Order of two Bloch levels at Y in an orthorhombic lattice with space group Pmc2₁

A particle in the infinite continuum has H = −∇² + V, with

V = −0.3 C₁ − 0.1 C₂ − 0.2 C₃ − 0.2 C₄
C₁ = cos x
C₂ = cos y
C₃ = sin y cos z
C₄ = cos x sin 2z

The coordinates are the phases bᵢ·r of the cell's reciprocal basis, so ∇² = ∂x² + 1.5∂y² + 0.5∂z², with energies in units of ħ²b₁²/2m. Reciprocal vectors G = (h, j, l) have integer entries, and |G|² = h² + 1.5j² + 0.5l².

At Bloch vector k = (0, 1/2, 0), sector A is even under (x, y, z) → (−x, y, z), and odd under (x, −y, z + π). Sector B is even under (−x, y, z) and (x, −y, z + π). Bound their lowest levels, E_A and E_B, and Δ = E_B − E_A.

Bounds are rounded outwards (lower ones down, upper ones up). Percentages, and bounds on Δ for this V, come from the printed numbers.

Term by term V ≥ −(0.3×1 + 0.1×1 + 0.2×1 + 0.2×1) = −0.8, and subdividing the cell proves V ≥ v = −0.681.

Sector A has symmetrized waves of kinetic energy 0.375, 0.875, 0.875, …, of which twelve are needed.

function | kinetic energy t | mean square
f₁ = sin(y/2) | 0.375 | 1/2
f₂ = cos(y/2) cos z | 0.875 | 1/4
f₃ = cos x sin(y/2) | 1.375 | 1/4
f₄ = cos x cos(y/2) cos z | 1.875 | 1/8
f₅ = sin(y/2) sin 2z | 2.375 | 1/4
f₆ = cos x sin(y/2) sin 2z | 3.375 | 1/8
f₇ = sin(3y/2) | 3.375 | 1/2
f₈ = cos(3y/2) cos z | 3.875 | 1/4
f₉ = cos 2x sin(y/2) | 4.375 | 1/4
f₁₀ = cos x sin(3y/2) | 4.375 | 1/4
f₁₁ = cos x cos(3y/2) cos z | 4.875 | 1/8
f₁₂ = cos 2x sin(y/2) sin 2z | 6.375 | 1/8

C₁f₁ = f₃
C₂f₁ = −(1/2) f₁ + (1/2) f₇
C₃f₁ = (1/2) f₂ − (1/2) f₈
C₄f₁ = f₆
Vf₁ = 0.05 f₁ − 0.1 f₂ − 0.3 f₃ − 0.2 f₆ − 0.05 f₇ + 0.1 f₈
C₁f₃ = (1/2) f₁ + (1/2) f₉
C₂f₃ = −(1/2) f₃ + (1/2) f₁₀
C₃f₃ = (1/2) f₄ − (1/2) f₁₁
C₄f₃ = (1/2) f₅ + (1/2) f₁₂
Vf₃ = −0.15 f₁ + 0.05 f₃ − 0.1 f₄ − 0.1 f₅ − 0.15 f₉ − 0.05 f₁₀ + 0.1 f₁₁ − 0.1 f₁₂

So f₁ has energy θ = 0.375 + 0.05 = 0.425, and squared couplings (after normalization) w₂ = 0.1²/2 = 0.005, w₃ = 0.3²/2 = 0.045, w₆ = 0.2²/4 = 0.01, w₇ = 0.05² = 0.0025 and w₈ = 0.1²/2 = 0.005. Orthogonal to f₁ and f₃, H ≥ t + v ≥ 0.875 − 0.681 = 0.194. So E = 0.17 is a lower bound if the Schur complement of H − E on f₁ and f₃ is nonnegative. Each other function lowers that by at most the product of its couplings over t + v − E, which leaves 1/2 × [[a, b], [b, c]], with
a = 0.255 − 0.005/0.024 − 0.0125/2.524 − 0.005/3.024 ≥ 0.04
c = 0.6275 − 0.0025/1.024 − 0.005/1.524 − 0.0125/3.524 − 0.0025/4.024 − 0.0025/5.524 ≥ 0.6171
b = −0.15
As a > 0 and ac ≥ b², E_A ≥ 0.17. From above, f₁ + u f₃ has energy (0.425 − 0.3 u + 0.7125 u²)/(1 + 0.5 u²), and u = 0.29 gives E_A ≤ 0.382.

Sector B starts at t = 0.375, 0.875, 0.875, …, of which twelve are needed.

function | t | mean square
g₁ = cos(y/2) | 0.375 | 1/2
g₂ = sin(y/2) cos z | 0.875 | 1/4
g₃ = cos x cos(y/2) | 1.375 | 1/4
g₄ = cos x sin(y/2) cos z | 1.875 | 1/8
g₅ = cos(y/2) sin 2z | 2.375 | 1/4
g₆ = cos x cos(y/2) sin 2z | 3.375 | 1/8
g₇ = cos(3y/2) | 3.375 | 1/2
g₈ = sin(3y/2) cos z | 3.875 | 1/4
g₉ = cos 2x cos(y/2) | 4.375 | 1/4
g₁₀ = cos x cos(3y/2) | 4.375 | 1/4
g₁₁ = cos x sin(3y/2) cos z | 4.875 | 1/8
g₁₂ = cos 2x cos(y/2) sin 2z | 6.375 | 1/8

C₁g₁ = g₃
C₂g₁ = (1/2) g₁ + (1/2) g₇
C₃g₁ = (1/2) g₂ + (1/2) g₈
C₄g₁ = g₆
Vg₁ = −0.05 g₁ − 0.1 g₂ − 0.3 g₃ − 0.2 g₆ − 0.05 g₇ − 0.1 g₈
C₁g₃ = (1/2) g₁ + (1/2) g₉
C₂g₃ = (1/2) g₃ + (1/2) g₁₀
C₃g₃ = (1/2) g₄ + (1/2) g₁₁
C₄g₃ = (1/2) g₅ + (1/2) g₁₂
Vg₃ = −0.15 g₁ − 0.05 g₃ − 0.1 g₄ − 0.1 g₅ − 0.15 g₉ − 0.05 g₁₀ − 0.1 g₁₁ − 0.1 g₁₂

Here θ = 0.375 − 0.05 = 0.325, and w₂ = 0.1²/2 = 0.005, w₃ = 0.3²/2 = 0.045, w₆ = 0.2²/4 = 0.01, w₇ = 0.05² = 0.0025 and w₈ = 0.1²/2 = 0.005. Keeping g₁ and g₃, with E = 0.154 below 0.875 − 0.681:
a = 0.171 − 0.005/0.04 − 0.0125/2.54 − 0.005/3.04 ≥ 0.0394
c = 0.5855 − 0.0025/1.04 − 0.005/1.54 − 0.0125/3.54 − 0.0025/4.04 − 0.0025/5.54 ≥ 0.5752
b = −0.15
As a > 0 and ac ≥ b², E_B ≥ 0.154. From above, g₁ + u g₃ has energy (0.325 − 0.3 u + 0.6625 u²)/(1 + 0.5 u²), and u = 0.29 gives E_B ≤ 0.282.

So far −0.228 ≤ Δ ≤ 0.112, which leaves the order open. Now let P project on a sector's n functions of least kinetic energy, listed above or not. Ritz's upper bound ignores the rest. Schur's lower bound keeps the couplings to them, but lowers V to −0.681 among them. Aronszajn's lowers W = V + 0.681 ≥ 0 to WP(PWP)⁻¹PW, and also bounds the second level, which Temple's inequality needs.

sector | n | Ritz (upper) | Schur | Aronszajn | Temple | (upper − best lower)/splitting | time
A | 1 | 0.43 | 0.16 | 0.17 | no bound | 271% | 4 ms
A | 3 | 0.42 | 0.29 | 0.30 | 0.19 | 125% | 4 ms
A | 8 | 0.3694 | 0.3618 | 0.3620 | 0.3203 | 7.7% | 4 ms
A | 21 | 0.36351 | 0.36337 | 0.36337 | 0.36176 | 0.15% | 5 ms
A | 50 | 0.36339128 | 0.36339079 | 0.36339080 | 0.36337800 | 0.00050% | 8 ms
B | 1 | 0.33 | 0.14 | 0.15 | no bound | 188% | 4 ms
B | 3 | 0.317 | 0.216 | 0.228 | 0.178 | 93% | 4 ms
B | 8 | 0.2734 | 0.2662 | 0.2665 | 0.2409 | 7.2% | 4 ms
B | 21 | 0.267649 | 0.267549 | 0.267551 | 0.266735 | 0.10% | 5 ms
B | 50 | 0.26756059 | 0.26756006 | 0.26756006 | 0.26755074 | 0.00055% | 10 ms

Hence −0.09583122 ≤ Δ ≤ −0.09583021, and B is lower. Among all the levels at this k (uncertified), E_A is band 2 and E_B is band 1.

First-order perturbation theory gives Δ = −0.1. Second order gives 0.425 − 0.005/0.5 − 0.045/1 − 0.0125/3 − 0.005/3.5 ≈ 0.3644 for A, which is provably too high, by about 1.1% of |Δ|. For B it gives 0.325 − 0.005/0.5 − 0.045/1 − 0.0125/3 − 0.005/3.5 ≈ 0.2644, which is provably too low, by about 3.3% of |Δ|.

With λV in place of V, second order predicts Δ ≈ −0.1 λ.

λ | predicted | certified Δ
−1 | 0.100 | [0.0958, 0.0959]
0.25 | −0.0250 | [−0.0250, −0.0249]
0.5 | −0.0500 | [−0.0495, −0.0494]
1 | −0.100 | [−0.0959, −0.0958]
2 | −0.200 | [−0.166, −0.165]
4 | −0.400 | [−0.172, −0.171]